Order of two Bloch levels at Γ in an orthorhombic lattice with space group Pba2

A particle in the infinite continuum has H = −∇² + V, with

V = 0.8 C₁ + 0.8 C₂ + 1.5 C₃ − 0.5 C₄
C₁ = cos z
C₂ = sin z
C₃ = cos x cos y cos z
C₄ = sin 2x sin y

The coordinates are the phases bᵢ·r of the cell's reciprocal basis, so ∇² = ∂x² + 0.75∂y² + 1.25∂z², with energies in units of ħ²b₁²/2m. Reciprocal vectors G = (h, j, l) have integer entries, and |G|² = h² + 0.75j² + 1.25l².

At Bloch vector k = (0, 0, 0), sector A is even under (x, y, z) → (x + π, −y + π, z), and odd under (−x + π, y + π, z). Sector B is odd under (−x + π, y + π, z) and (x + π, −y + π, z). Bound their lowest levels, E_A and E_B, and Δ = E_B − E_A.

Bounds are rounded outwards (lower ones down, upper ones up). Percentages and bounds on Δ come from the printed numbers.

Term by term V ≥ −(0.8×1 + 0.8×1 + 1.5×1 + 0.5×1) = −3.6, and subdividing the cell proves V ≥ v = −2.44.

Sector A has symmetrized waves of kinetic energy 0.75, 1.75, 2, …, of which eleven are needed.

function | kinetic energy t | mean square
f₁ = sin y | 0.75 | 1/2
f₂ = sin y sin z | 2 | 1/4
f₃ = sin y cos z | 2 | 1/4
f₄ = sin 2x | 4 | 1/2
f₅ = sin 2x sin z | 5.25 | 1/4
f₆ = cos x sin 2y cos z | 5.25 | 1/8
f₇ = sin y sin 2z | 5.75 | 1/4
f₈ = sin y cos 2z | 5.75 | 1/4
f₉ = sin 2x cos 2y | 7 | 1/4
f₁₀ = sin 2x cos 2y sin z | 8.25 | 1/8
f₁₁ = cos x sin 2y sin 2z | 9 | 1/8

C₁f₁ = f₃
C₂f₁ = f₂
C₃f₁ = (1/2) f₆
C₄f₁ = (1/2) f₄ − (1/2) f₉
Vf₁ = 0.8 f₂ + 0.8 f₃ − 0.25 f₄ + 0.75 f₆ + 0.25 f₉
C₁f₂ = (1/2) f₇
C₂f₂ = (1/2) f₁ − (1/2) f₈
C₃f₂ = (1/4) f₁₁
C₄f₂ = (1/2) f₅ − (1/2) f₁₀
Vf₂ = 0.4 f₁ − 0.25 f₅ + 0.4 f₇ − 0.4 f₈ + 0.25 f₁₀ + 0.375 f₁₁

So f₁ has energy θ = 0.75, and squared couplings (after normalization) w₂ = 0.8²/2 = 0.32, w₃ = 0.8²/2 = 0.32, w₄ = 0.25² = 0.0625, w₆ = 0.75²/4 = 0.140625 and w₉ = 0.25²/2 = 0.03125. Orthogonal to f₁ and f₂, H ≥ t + v ≥ 1.75 − 2.44 = −0.69. So E = −0.7 is a lower bound if the Schur complement of H − E on f₁ and f₂ is nonnegative. Each other function lowers that by at most the product of its couplings over t + v − E, which leaves 1/2 × [[a, b], [b, c]], with
a = 1.45 − 0.32/0.26 − 0.0625/2.26 − 0.140625/3.51 − 0.03125/5.26 ≥ 0.145
c = 1.35 − 0.03125/3.51 − 0.16/4.01 − 0.015625/6.51 − (9/256)/7.26 ≥ 1.293
b = 0.4
As a > 0 and ac ≥ b², E_A ≥ −0.7. From above, f₁ + u f₂ has energy (0.75 + 0.8 u + u²)/(1 + 0.5 u²), and u = −0.54 gives E_A ≤ 0.54.

Sector B starts at t = 0.75, 1, 1.75, …, of which 13 are needed.

function | t | mean square
g₁ = cos y | 0.75 | 1/2
g₂ = cos x | 1 | 1/2
g₃ = cos y cos z | 2 | 1/4
g₄ = cos y sin z | 2 | 1/4
g₅ = cos x cos z | 2.25 | 1/4
g₆ = cos x cos 2y | 4 | 1/4
g₇ = cos x cos 2y cos z | 5.25 | 1/8
g₈ = cos y cos 2z | 5.75 | 1/4
g₉ = cos y sin 2z | 5.75 | 1/4
g₁₀ = cos x cos 2z | 6 | 1/4
g₁₁ = sin 2x sin 2y | 7 | 1/4
g₁₂ = sin 2x sin 2y cos z | 8.25 | 1/8
g₁₃ = cos x cos 2y cos 2z | 9 | 1/8

C₁g₁ = g₃
C₂g₁ = g₄
C₃g₁ = (1/2) g₅ + (1/2) g₇
C₄g₁ = (1/2) g₁₁
Vg₁ = 0.8 g₃ + 0.8 g₄ + 0.75 g₅ + 0.75 g₇ − 0.25 g₁₁
C₁g₃ = (1/2) g₁ + (1/2) g₈
C₂g₃ = (1/2) g₉
C₃g₃ = (1/4) g₂ + (1/4) g₆ + (1/4) g₁₀ + (1/4) g₁₃
C₄g₃ = (1/2) g₁₂
Vg₃ = 0.4 g₁ + 0.375 g₂ + 0.375 g₆ + 0.4 g₈ + 0.4 g₉ + 0.375 g₁₀ − 0.25 g₁₂ + 0.375 g₁₃

Here θ = 0.75, and w₃ = 0.8²/2 = 0.32, w₄ = 0.8²/2 = 0.32, w₅ = 0.75²/2 = 0.28125, w₇ = 0.75²/4 = 0.140625 and w₁₁ = 0.25²/2 = 0.03125. Keeping g₁ and g₃, with E = −1.53 below 1 − 2.44:
a = 2.28 − 0.32/1.09 − 0.28125/1.34 − 0.140625/4.34 − 0.03125/6.09 ≥ 1.739
c = 1.765 − 0.140625/0.09 − 0.0703125/3.09 − 0.16/4.84 − 0.0703125/5.09 − 0.015625/7.34 − (9/256)/8.09 ≥ 0.126
b = 0.4
As a > 0 and ac ≥ b², E_B ≥ −1.53. From above, g₁ + u g₃ has energy (0.75 + 0.8 u + u²)/(1 + 0.5 u²), and u = −0.54 gives E_B ≤ 0.54.

So far −2.07 ≤ Δ ≤ 1.24, which leaves the order open. Now let P project on a sector's n functions of least kinetic energy, listed above or not. Ritz's upper bound ignores the rest. Schur's lower bound keeps the couplings to them, but lowers V to −2.44 among them. Aronszajn's lowers W = V + 2.44 ≥ 0 to WP(PWP)⁻¹PW, and also bounds the second level, which Temple's inequality needs.

sector | n | Ritz (upper) | Schur | Aronszajn | Temple | (upper − best lower)/splitting | time
A | 1 | 0.75 | −0.86 | −0.70 | no bound | 517% | 4 ms
A | 4 | 0.36 | 0.14 | 0.24 | no bound | 43% | 4 ms
A | 9 | 0.342 | 0.249 | 0.259 | 0.051 | 30% | 5 ms
A | 20 | 0.299 | 0.286 | 0.287 | 0.237 | 4.3% | 6 ms
A | 47 | 0.29022 | 0.29009 | 0.29009 | 0.28854 | 0.046% | 11 ms
A | 108 | 0.2901093 | 0.2901074 | 0.2901074 | 0.2900729 | 0.00068% | 29 ms
B | 1 | 0.75 | −1.45 | −1.45 | no bound | 784% | 3 ms
B | 3 | 0.75 | −1.13 | −0.72 | no bound | 524% | 4 ms
B | 7 | 0.09 | −0.07 | −0.03 | −1.45 | 43% | 4 ms
B | 19 | 0.020 | 0.006 | 0.007 | −0.111 | 4.6% | 6 ms
B | 43 | 0.01036 | 0.00947 | 0.00952 | −0.00466 | 0.30% | 9 ms
B | 95 | 0.0096423 | 0.0096322 | 0.0096325 | 0.0093297 | 0.0035% | 24 ms
B | 218 | 0.00963328 | 0.00963326 | 0.00963326 | 0.00963304 | 7.1×10⁻⁶% | 0.1 s

Hence −0.28047604 ≤ Δ ≤ −0.28047412, and B is lower. Among all the levels at this k (uncertified), E_A is band 3 and E_B is band 2.

First-order perturbation theory gives Δ = 0, missing the splitting. Second order gives 0.75 − 0.64/1.25 − 0.0625/3.25 − 0.140625/4.5 − 0.03125/6.25 ≈ 0.18252 for A, which is provably too low, by about 38% of |Δ|. For B it gives 0.75 − 0.64/1.25 − 0.28125/1.5 − 0.140625/4.5 − 0.03125/6.25 ≈ 0.01425, which is provably too high, by about 1.6% of |Δ|.

Against E_B ≈ 0.0096, at n = 7 the Ritz value, 0.0896, is 0.0800 too high and the Schur bound, −0.0631, is 0.0727 too low. The omitted part of the state has mean kinetic energy 5.5 and mean potential −0.8 (uncertified), where the bound assumes −2.44. Giving every omitted function the least of their kinetic energies, 3, makes the Schur bound −0.3898, which multiplies its error by 5.5. Using the floor −3.6 instead makes the Schur bound −0.8667, which multiplies its error by 12.